A one-dimensional mixture of four Bose gases with contact repulsion

Spinless particles fill an infinite line, with ħ = 1, total density 1 and pair potentials λc δ(x − x′). We bound the ground-state energy per particle, E, at λ = 0.05, 0.1, 0.5 and 2.

Species | Density | Mass | c with A | c with B | c with C | c with D
A (boson) | 0.1 | 1 | 6 | 2 | 1 | 1
B (boson) | 0.4 | 1 | 2 | 3 | 2 | 0
C (boson) | 0.1 | 4 | 1 | 2 | 2 | 2
D (boson) | 0.4 | 1.25 | 1 | 0 | 2 | 4

Bounds on E and e(γ) are rounded outwards (lower ones down, upper ones up). Gaps come from the printed numbers.

A Lieb–Liniger gas of density n, inverse mass μ and coupling g has the energy density μn³e(γ)/2, with γ = g/(μn). Here e rises from γ at weak coupling to π²/3, and is enclosed from its integral equation, at the unrounded γ. The lowest state of any symmetry is bosonic, so this is a lower bound for any set of species that share μ and g. Split H into such pieces, where the μ's of those that hold a species add to at most its 1/mass, and the g's of those that hold a pair to at most its λc. The pieces' energies add to a lower bound.

λ | Piece | n | μ | g | γ | e(γ) ≥ | Energy
0.05 | ACD | 0.6 | 0.14 | 0.05 | 0.595 | 0.4230 | 0.00640
0.05 | AB | 0.5 | 0.66 | 0.1 | 0.303 | 0.2381 | 0.00982
0.05 | CD | 0.5 | 0.11 | 0.05 | 0.909 | 0.5938 | 0.00408
0.05 | A | 0.1 | 0.2 | 0.15 | 7.50 | 2.096 | 0.00021
0.05 | B | 0.4 | 0.34 | 0.05 | 0.368 | 0.2817 | 0.00306
0.05 | D | 0.4 | 0.55 | 0.1 | 0.455 | 0.3377 | 0.00594
So E ≥ 0.0295. Unused coupling: BC 0.1.
0.1 | ACD | 0.6 | 0.14 | 0.1 | 1.19 | 0.7290 | 0.01102
0.1 | AB | 0.5 | 0.68 | 0.2 | 0.588 | 0.4189 | 0.01780
0.1 | CD | 0.5 | 0.11 | 0.1 | 1.82 | 0.9853 | 0.00677
0.1 | A | 0.1 | 0.18 | 0.3 | 16.7 | 2.630 | 0.00024
0.1 | B | 0.4 | 0.32 | 0.1 | 0.781 | 0.5271 | 0.00540
0.1 | D | 0.4 | 0.55 | 0.2 | 0.909 | 0.5938 | 0.01045
So E ≥ 0.0516. Unused coupling: BC 0.2.
0.5 | ACD | 0.6 | 0.19 | 0.5 | 4.39 | 1.660 | 0.0341
0.5 | AB | 0.5 | 0.75 | 1 | 2.67 | 1.260 | 0.0591
0.5 | CD | 0.5 | 0.0566 | 0.24 | 8.48 | 2.190 | 0.0077
0.5 | A | 0.1 | 0.06 | 1.5 | 250 | 3.237 | 0.0001
0.5 | B | 0.4 | 0.25 | 0.5 | 5.00 | 1.768 | 0.0141
0.5 | C | 0.1 | 0.0034 | 0.26 | 765 | 3.272 | 6×10⁻⁶
0.5 | D | 0.4 | 0.5534 | 1.26 | 5.69 | 1.875 | 0.0332
So E ≥ 0.148. Unused coupling: BC 1, CD 0.26.
2 | ACD | 0.6 | 0.25 | 2 | 13.3 | 2.501 | 0.0675
2 | AB | 0.5 | 0.75 | 4 | 10.7 | 2.355 | 0.1104
2 | B | 0.4 | 0.25 | 2 | 20.0 | 2.724 | 0.0218
2 | D | 0.4 | 0.55 | 6 | 27.3 | 2.858 | 0.0503
So E ≥ 0.250. Unused coupling: AA 6, BC 4, CC 2, CD 2.

From above, a group of species shares one Lieb–Liniger wavefunction, with μ averaged over its particles and g over its pairs. Groups that overlap are independent, and add the mean field λc n n′ for each two of their species. Separate domains divide the line; n is then the density inside one, and its energy is weighted by its share.

λ | Group | Domain (share) | n | μ | g | γ | e(γ) ≤ | Energy
0.05 | A | 1 (0.89) | 10/89 | 1 | 0.3 | 2.67 | 1.262 | 0.00080
0.05 | B | 1 (0.89) | 40/89 | 1 | 0.15 | 0.334 | 0.2592 | 0.01047
0.05 | D | 1 (0.89) | 40/89 | 0.8 | 0.2 | 0.556 | 0.4001 | 0.01293
0.05 | C | 2 (0.11) | 10/11 | 0.25 | 0.1 | 0.440 | 0.3286 | 0.00339
Mean field adds 0.00674, so E ≤ 0.0344.
0.1 | AB | 1 (0.89) | 50/89 | 1 | 0.28 | 0.498 | 0.3651 | 0.02881
0.1 | D | 1 (0.89) | 40/89 | 0.8 | 0.4 | 1.11 | 0.6931 | 0.02240
0.1 | C | 2 (0.11) | 10/11 | 0.25 | 0.2 | 0.880 | 0.5790 | 0.00598
Mean field adds 0.00449, so E ≤ 0.0617.
0.5 | A | 1 (0.23) | 10/23 | 1 | 3 | 6.90 | 2.032 | 0.0192
0.5 | C | 1 (0.23) | 10/23 | 0.25 | 1 | 9.20 | 2.251 | 0.0053
0.5 | B | 2 (0.77) | 40/77 | 1 | 1.5 | 2.89 | 1.323 | 0.0714
0.5 | D | 2 (0.77) | 40/77 | 0.8 | 2 | 4.81 | 1.738 | 0.0750
Mean field adds 0.0217, so E ≤ 0.193.
2 | A | 1 (0.16) | 0.625 | 1 | 12 | 19.2 | 2.705 | 0.0528
2 | B | 2 (0.74) | 20/37 | 1 | 6 | 11.1 | 2.384 | 0.1393
2 | D | 2 (0.74) | 20/37 | 0.8 | 8 | 18.5 | 2.686 | 0.1256
2 | C | 3 (0.1) | 1 | 0.25 | 4 | 16.0 | 2.609 | 0.0326
So E ≤ 0.351.

Method | λ = 0.05 | λ = 0.1 | λ = 0.5 | λ = 2
E ≥, pieces of one species (0.03 s per λ) | 0.0213 | 0.0369 | 0.100 | 0.156
E ≥, pieces of up to two species (0.08 s) | 0.0291 | 0.0511 | 0.147 | 0.244
E ≥, pieces of up to three species (0.1 s) | 0.0295 | 0.0516 | 0.148 | 0.250
E ≥, pieces of up to four species (0.1 s) | 0.0295 | 0.0516 | 0.148 | 0.250
E ≤, all independent | 0.0359 | 0.0660 | 0.246 | 0.737
E ≤, one group | 0.0387 | 0.0729 | 0.281 | 0.688
E ≤, all apart | 0.0718 | 0.1312 | 0.445 | 0.888
E ≤, best grouping | 0.0344 | 0.0617 | 0.193 | 0.351
best gap/upper bound | 14% | 16% | 23% | 29%